The band edge of a layered potential

A particle on the line has H = −d²/dx² + V (ħ²/2m = 1). V is periodic, and each period has layers of widths w = (1, 1/4) and heights h = (0, 16). Enclose the bottom E₀ of the spectrum.

Bounds are rounded outwards (lower ones down, upper ones up), the free gap is rounded down, and the rank-one test's sum is rounded up. Percentages come from the rounded numbers as printed.

The bottom belongs to a periodic function, and H ≥ V + W′ − W² for any W. The mean of V is μ = 4/(5/4) = 16/5, an upper bound. With W′ = μ − V, W passes the interfaces at 0, 16/5, 0 plus a constant, so centring it gives E₀ ≥ 16/5 − (8/5)² = 16/25 = 0.64.

On one period −d²/dx² ≥ Δ(1 − |1⟩⟨1|), with Δ ≤ 4π²/(Σw)², the free gap, and |1⟩ the normalized constant. By Cauchy–Schwarz, H ≥ E if E < Δ and Σw/(h + Δ − E) ≤ Σw/Δ. Here 64π²/25 > 25 = Δ, and E = 2 passes the rank-one test: 1/23 + 1/156 ≤ 0.04989 ≤ 1/20. So E₀ ≥ 2.

For an upper bound let g be periodic with mean zero and g″ = V − μ, so that ∫Vg = −∫g′². At depth t in each layer, the first-order correction is
  g = −1/5 + 8t/5 − 8t²/5: ∫g′² = 64/75, ∫g² = 7/375
  g = −1/5 − 8t/5 + 32t²/5: ∫g′² = 16/75, ∫g² = 9/500
In all ∫g′² = 16/15, ∫g² = 11/300 and ∫(V − μ)g² = 64/375. So 1 + (4/5)g gives E₀ ≤ 16/5 + (−128/125 + 1024/9375)/(5/4 + 44/1875) < 2.4817.

So 2.0000 ≤ E₀ ≤ 2.4817, a gap of 67% of the depth below V's mean (0.721). Numerically (uncertified) E₀ ≈ 2.47907. On the same scale the lower bounds 0.6400 and 2.0000 miss it by 255% and 66%, and the upper bounds 3.2000 and 2.4817 by 100% and 0.36%.